Density-matrix conditions for a seven-site cluster with 11 bonds in the attractive Hubbard model

The seven sites have one orbital each, and the 11 bonds are 1–2–3–4–5–6, 1–3, 2–5, 2–7, 3–6, 3–7 and 4–6. The Hamiltonian is H = −t Σ hᵢⱼ + U Σ nᵢ↑nᵢ↓, where hᵢⱼ = Σσ (c†ᵢσ cⱼσ + h.c.) hops along a bond. Here t = 1 and U = −2, so energies are in units of t.

We bound E₀, the lowest energy of this finite lattice model with four electrons and any spin, by minimizing ⟨H⟩ under conditions that every two-electron density matrix obeys. The dual solutions are verified in interval arithmetic.

Bounds are rounded outwards (lower ones down, upper ones up). Gaps, gains and their percentages come from the printed numbers, and those marked ≤ are rounded up.

The one-electron levels are −3.346, −1.443, −0.111, 0, 1, 1.717 and 2.182, so four free electrons close a shell below a gap of 1.332. The best determinant found gives E₀ ≤ −10.7747 and a Lanczos vector of spin 0 over 441 determinants gives E₀ ≤ −11.0565, a correlation energy of 0.2818.

Averaged over spin rotations and the four permutations of the sites that preserve H, the one- and two-electron density matrices have 287 distinct entries, which fix ⟨H⟩ and are tied by ⟨Σnᵢ⟩ = 4 and ⟨c†c(Σnᵢ − 4)⟩ = 0. Condition D asks for ⟨A†A⟩ ≥ 0 for every combination A of products cc, which gives blocks of 28 singlet and 21 triplet pairs. Alone, it lets all 6 electron pairs take the ground state of two electrons with the one-body terms divided by 3. That energy is at least −2.9418 for a singlet and −1.5964 for a triplet, so E₀ ≥ 6×(−2.9418) = −17.6508. This puts 3.28 electrons in one orbital.

Q does the same for c†c†, and G for c†c less a constant, with 49 charge and 49 spin operators. T1 and T2 ask for ⟨A†A + AA†⟩ ≥ 0 with A made of ccc or of c†cc, in which three-electron terms cancel; T2 has 343 spin-½ and 147 spin-3/2 operators. Symmetry splits the blocks further.

conditions | largest block | seconds | E₀ ≥ | gap/correlation energy
DQ | 17 | 0.08 | −15.183 | 1464%
DG | 27 | 0.1 | −11.0711 | 5.2%
DQG | 27 | 0.1 | −11.0700 | 4.8%
DQG + T1 | 50 | 0.3 | −11.0678 | 4.0%
DQG + T2 terms within a bond | 44 | 0.2 | −11.0699 | 4.8%
DQG + T2 terms on any two sites | 71 | 0.3 | −11.0659 | 3.3%
DQG + T1 + T2 | 155 | 2.4 | −11.0574 | 0.32%

The optima found violate the missing conditions by these lowest eigenvalues, for A with a unit vector of coefficients over distinct products of spin orbitals.

optimum | Q (singlet, triplet) | G (charge, spin) | T1 (spin ½, 3/2) | T2 (spin ½, 3/2)
D | −0.77, −0.77 | −0.68, −3.3 | −0.89, −0.89 | −3.3, −3.3
DQ | imposed | −0.84, −1.4 | −0.30, −0.30 | −1.4, −1.4
DG | −0.0065, ≥ 0 | imposed | −0.0064, ≥ 0 | −0.0095, −0.0043
DQG | imposed | imposed | −0.0027, ≥ 0 | −0.0051, −0.0034
DQG + T1 | imposed | imposed | imposed | −0.0023, −0.0032

A most violated T2 operator at the DQG optimum has 2%, 59% and 39% of its weight on one, two and three sites. Of the 0.0126 that T1 and T2 gain together, T1 alone brings 17% and T2 within bonds 1%. Taking one block out of DQG lowers its unrounded bound by 3.810 for G's spin block, 0.006 for D's singlets, 0.003 for G's charge block, 0.002 for D's triplets and 0.001 for Q's singlets, and by under 0.001 for Q's triplets. Some of the uncertified optimal moments compare with the symmetry-averaged trial state's as follows.

moment | DQ | DQG | all five | trial state
⟨n₁⟩ | 0.567 | 0.418 | 0.416 | 0.415
⟨n₂⟩ | 0.591 | 0.720 | 0.723 | 0.723
⟨n₃⟩ | 0.675 | 0.577 | 0.574 | 0.574
⟨n₄⟩ | 0.514 | 0.710 | 0.712 | 0.712
⟨n₅⟩ | 0.571 | 0.447 | 0.448 | 0.448
⟨n₁↑n₁↓⟩ | 0.798 | 0.083 | 0.081 | 0.081
⟨n₂↑n₂↓⟩ | 0.777 | 0.180 | 0.179 | 0.179
⟨n₃↑n₃↓⟩ | 0.868 | 0.119 | 0.112 | 0.112
⟨n₄↑n₄↓⟩ | 0.695 | 0.182 | 0.181 | 0.181
⟨n₅↑n₅↓⟩ | 0.777 | 0.089 | 0.088 | 0.088
⟨h₁₂⟩ | 0.347 | 1.030 | 1.034 | 1.034
⟨h₁₃⟩ | 0.396 | 0.766 | 0.769 | 0.769
⟨h₂₃⟩ | 0.445 | 1.107 | 1.111 | 1.112
⟨h₂₅⟩ | 0.481 | 0.080 | 0.075 | 0.074
⟨h₃₄⟩ | 0.483 | 0.487 | 0.482 | 0.481
⟨S₁·S₂⟩ | −0.028 | −0.084 | −0.085 | −0.085
⟨S₁·S₃⟩ | −0.034 | −0.051 | −0.053 | −0.053
⟨S₂·S₃⟩ | −0.039 | −0.093 | −0.095 | −0.095
⟨S₂·S₅⟩ | −0.057 | 0.002 | 0.001 | 0.001
natural occupation 1 | 1.402 | 1.968 | 1.968 | 1.967
natural occupation 2 | 0.598 | 1.900 | 1.910 | 1.912
natural occupation 3 | 0.598 | 0.039 | 0.036 | 0.035
natural occupation 4 | 0.598 | 0.035 | 0.032 | 0.032

As the electron number N varies, the first three rungs give these lower bounds.

N | best determinant | trial spin | E₀ ≤ | DQ | DG | DQG | last gap/correlation energy
2 | −7.03764 | 0 | −7.12237 | −7.12238 | −7.12238 | −7.12238 | ≤0.02%
3 | −8.735 | 1/2 | −8.854 | −10.170 | −8.908 | −8.894 | 34%
4 | −10.7747 | 0 | −11.0565 | −15.183 | −11.0711 | −11.0700 | 4.8%
5 | −11.500 | 1/2 | −11.753 | −22.350 | −12.030 | −12.008 | 101%
6 | −12.842 | 0 | −13.141 | −31.452 | −13.248 | −13.226 | 28%